From density inequalities to an energy bound: Bk²⁺

The berkelium ion Bk²⁺ has 95 electrons and a fixed nucleus, with H = Σᵢ(−½∇ᵢ² − 97/rᵢ) + W (continuum, nonrelativistic, atomic units), where W sums 1/rᵢⱼ over 4465 pairs. A state with density ρ has kinetic energy T ≥ K∫ρ^(5/3) with K = 2.235 (Lieb–Thirring, with Frank, Hundertmark, Jex and Nam's constant), and ⟨W⟩ ≥ D(ρ) − C∫ρ^(4/3) with C = 1.68 (Lieb–Oxford), where D is the Hartree energy. Use them to bound Bk²⁺'s lowest energy E.

Bounds are rounded outwards (lower ones down, upper ones up). Gaps and percentages come from the printed numbers.

The Hartree–Fock determinant [Rn] 5f⁹ ⁶H° gives E ≤ −29099. It has T = 29100 against K∫ρ^(5/3) = 21671, and a repulsion 471 below its Hartree energy against the allowance C∫ρ^(4/3) = 1033 (ρ spherically averaged). So Lieb–Thirring gives away 7429, or 26% of T, and Lieb–Oxford 562.

Without W, Lieb–Thirring gives E ≥ −1.471 × 97² × 95^(1/3) ≥ −63154, where the exact shells give −97²(2/2 + 8/8 + 18/18 + 32/32 + 35/50) ≥ −44223. To keep W, use D(ρ) ≥ ∫Vρ − D(σ), which drops D(ρ − σ) ≥ 0. Here σ is a sum of Gaussians of charges q and radii a, with the potential V = Σq erf(r/a)/r. Then E ≥ 95μ − D(σ) + ∫min[Kρ^(5/3) − Cρ^(4/3) − (97/r − V + μ)ρ], minimized over ρ at each point. With (q, a) = (2.6, 0.011), (14.9, 0.053), (37.5, 0.18), (37.8, 0.56) and μ = −2.5, E ≥ −44059. That beats the bare shells by 164.

Instead, apply Lieb–Thirring only to a share ε of T, just to tame the concave term, and keep the rest exact. As f(ρ) = εKρ^(5/3) − Cρ^(4/3) ≥ −C²ρ/(4εK), that costs about εT + 95C²/(4εK) = 29100ε + 30.0/ε, which suggests ε ≈ 0.032. The full bound is best at ε = 0.031, which leaves 95 electrons in h = −0.4845∇² − 97/r + V − C²/(0.124K), a shift of about 10.2. Then (q, a) = (1.2, 0.0089), (5.3, 0.035), (16.2, 0.097), (38, 0.27), (32.3, 0.89) gives D(σ) ≤ 11289.79 (the unrounded sum of self-energies near 64.5, 320, 1079, 2134, 468 and cross terms near 199, 225, 190, 49.1, 940, 835, 217, 2421, 660, 1489) and, per electron, the lower bounds 1s² −4232.22, 2s² −746.03, 2p⁶ −722.48, 3s² −197.61, 3p⁶ −186.11, 3d¹⁰ −164.67, 4s² −58.31, 4p⁶ −52.99, 4d¹⁰ −43.09, 4f¹⁴ −29.36, 5s² −21.17, 5p⁶ −19.05, 5d¹⁰ −15.32, 6s² −12.12, 6p⁶ −11.64, 5f⁹ −11.08, so E ≥ −19230.10 − 11289.79 ≥ −30520.

A better line under f is a tangent to its convex envelope g, taken at the local value of σ: f(ρ) ≥ g(σ) + g′(σ)(ρ − σ). For ε = 0.047, g = f above ρ = (C/(2εK))³ = 511, where the determinant has about 25 electrons. Now h = −0.4765∇² − 97/r + V + g′(σ), with (q, a) = (0.2, 0.0048), (1.2, 0.011), (5.4, 0.037), (16.4, 0.099), (37.5, 0.27), (32.1, 0.87). The tables give its terms at a few radii (adding V's parts as rounded), and then its filled levels beside the unscreened ones.

r | σ | V | g′(σ)
0.01 | 96200 | 20 + 96 + 161 + 186 + 157 + 42 = 662 | 265
0.03 | 13100 | 7 + 40 + 135 + 181 + 156 + 42 = 561 | 44.5
0.1 | 1410 | 2 + 12 + 54 + 139 + 150 + 41 = 398 | −3.10
0.3 | 108 | 0.7 + 4.0 + 18.0 + 54.7 + 110.5 + 40.0 = 227.9 | −6.72
1 | 2.34 | 0.2 + 1.2 + 5.4 + 16.4 + 37.5 + 28.8 = 89.5 | −6.72
3 | under 0.001 | 0.07 + 0.40 + 1.80 + 5.47 + 12.50 + 10.70 = 30.94 | −6.72

subshell | electrons | −97²/(1.906n²) | determinant's orbital energy | level ≥
1s | 2 | −4937 | −4148 | −4067.71
2s | 2 | −1234 | −734 | −723.65
2p | 6 | −1234 | −711 | −703.00
3s | 2 | −549 | −191 | −191.59
3p | 6 | −549 | −180 | −181.21
3d | 10 | −549 | −159 | −161.59
4s | 2 | −309 | −51.4 | −54.37
4p | 6 | −309 | −45.9 | −49.39
4d | 10 | −309 | −35.7 | −39.97
4f | 14 | −309 | −21.5 | −26.73
5s | 2 | −197 | −12.1 | −17.58
5p | 6 | −197 | −9.86 | −15.56
5d | 10 | −197 | −5.80 | −11.95
6s | 2 | −137 | −2.17 | −8.74
6p | 6 | −137 | −1.47 | −8.27
5f | 9 | −197 | −1.21 | −7.75

With D(σ) ≤ 11377.75 (the unrounded sum of self-energies near 3.32, 52.2, 314, 1084, 2078, 472 and cross terms near 22.6, 32.7, 37.3, 31.3, 8.33, 189, 223, 188, 50.0, 946, 838, 225, 2413, 678, 1491) and ∫[σg′(σ) − g(σ)] ≤ 402.88, E ≥ −18450.93 − 11377.75 − 402.88 ≥ −30232. Other shares, with σ refitted, give:

ε | constant shift: E ≥ | tangent: E ≥ | gain
0.01 | −31925 | −31917 | 8
0.02 | −30720 | −30647 | 73
0.09 | −31802 | −30432 | 1370
0.2 | −35945 | −31301 | 4644

Evaluating each step in the determinant splits the gap (uncertified):

step | constant, ε = 0.031 | tangent, ε = 0.047
Lieb–Oxford | 562 | 562
Lieb–Thirring on εT | 230 | 349
replacing f by a line | 607 | 205
D(ρ − σ) | 3 | 4
the rest (orbital relaxation, mesh and rounding) | 19 | 13

The pointwise, constant and tangent bounds miss the determinant by 51%, 4.9% and 3.9% of its energy. In the last, Lieb–Oxford causes 50% of the gap. The bound −30232 closes 93% of the bare shells' gap. Onsager's smearing, which needs no share of T, gives the best bound, E ≥ −29558. The pointwise, constant and tangent bounds took 0.4, 1 and 8 seconds, but the constant one started from the σ of Onsager's bound, which took 5.